A ground-state bootstrap for a spin-½ chain with XXZ and YYX terms

Each site n ∈ ℤ has a spin ½, with Pauli matrices Xₙ, Yₙ, Zₙ, and

H = Σₙ [−XₙXₙ₊₁Zₙ₊₂ + 2 YₙYₙ₊₁Xₙ₊₂].

Without a trial state, bound ⟨YₙYₙ₊₁Xₙ₊₂⟩ and the energy per site, e, in every translation-invariant ground state.

Bounds are rounded outwards (lower ones down, upper ones up). Widths and percentages come from the printed bounds.

A ground state is stationary and no local operator A can lower its energy, so ⟨[H, A]⟩ = 0 and ⟨A†[H, A]⟩ ≥ 0. Here

[H, Xₙ] = 2i(−Xₙ₋₂Xₙ₋₁Yₙ − 2Yₙ₋₁ZₙXₙ₊₁ − 2ZₙYₙ₊₁Xₙ₊₂),
[H, Yₙ] = 2i(Xₙ₋₂Xₙ₋₁Xₙ + 2Yₙ₋₂Yₙ₋₁Zₙ − Xₙ₋₁ZₙZₙ₊₁ − ZₙXₙ₊₁Zₙ₊₂),
[H, Zₙ] = 2i(−2Yₙ₋₂Yₙ₋₁Yₙ + Xₙ₋₁YₙZₙ₊₁ + 2Yₙ₋₁XₙXₙ₊₁ + 2XₙYₙ₊₁Xₙ₊₂ + YₙXₙ₊₁Zₙ₊₂).

A semidefinite program over locally translation-invariant density matrices on four spins gives only ⟨YₙYₙ₊₁Xₙ₊₂⟩ ≤ 0.708. Each line adds one equation, or the real part of one inequality, rescaled and with its strings translated to the origin. It was picked for its gain and brevity, from up to 12 violated ones tried at that step. Its value at the previous optimum and the program's new bound follow. Any last steps that gained almost nothing are left out.
- A = Z₁: ⟨X₁X₂Z₃ − 3Y₁Y₂X₃⟩ ≥ 0 (was −2.12), and now ⟨YₙYₙ₊₁Xₙ₊₂⟩ ≤ 0.230.
- A = Z₁X₂: ⟨X₁X₂Z₃ − 6Y₁Y₂X₃⟩ ≥ 0 (was −0.69), and now ⟨YₙYₙ₊₁Xₙ₊₂⟩ ≤ 0.118.

Starting afresh from e ≤ 1.733:
- A = Y₁Z₂: ⟨3X₁X₂Z₃ − 8Y₁Y₂X₃⟩ ≥ 0 (was −6.35), and now e ≤ 0.171.
- A = X₁Y₂: ⟨2X₁X₂Z₃ − Y₁Y₂X₃⟩ ≥ 0 (was −1.11), and now e ≤ 0.001.
No short condition was found that clearly improves ⟨YₙYₙ₊₁Xₙ₊₂⟩ ≥ −0.708.

The state may be averaged over complex conjugation, which settles many equations. With the remaining ones that fit the window (for single strings A within it), and the inequalities of all A on k adjacent spins, the bounds are as follows. Widths are those of e, relative to the estimate |e| ≈ 1.38825 from the trial state below.

spins | k | equations | ⟨YₙYₙ₊₁Xₙ₊₂⟩ | e | width / |e| | time
3 | 1 | 1 | −1 to 0.243 | −2.237 to 0.001 | 161% | 0.06 s
4 | 2 | 5 | −0.708 to 0.118 | −1.7321 to 0.001 | 125% | 0.1 s
5 | 3 | 22 | −0.578 to −0.218 | −1.6371 to −0.829 | 58% | 1 s
6 | 3 | 92 | −0.567 to −0.224 | −1.520 to −0.829 | 50% | 20 s

A matrix-product state of bond dimension 32 has ⟨YₙYₙ₊₁Xₙ₊₂⟩ = −0.4772 and proves e ≤ −1.38825. On five spins:

conditions | ⟨YₙYₙ₊₁Xₙ₊₂⟩
equations only | −0.578 to 0.578
equations, k = 1 | −0.578 to 0.145
equations, k = 2 | −0.578 to 0.097
equations, k = 3 | −0.578 to −0.218
e ≤ −1.38825 only | −0.578 to −0.405
equations, k = 3, e ≤ −1.38825 | −0.578 to −0.405

The interval from commutators, of width 0.360, is 2.1 times wider than the one from the trial energy, of width 0.173. On five spins positivity alone gives e ≥ −1.7321, and commutators raise that to −1.6371, closing about 28% of its gap to −1.38825. Without a trial state, the best bounds are −0.567 ≤ ⟨YₙYₙ₊₁Xₙ₊₂⟩ ≤ −0.224 and −1.520 ≤ e ≤ −0.829. They come from the first table's row for six spins. The programs' certificates are not printed.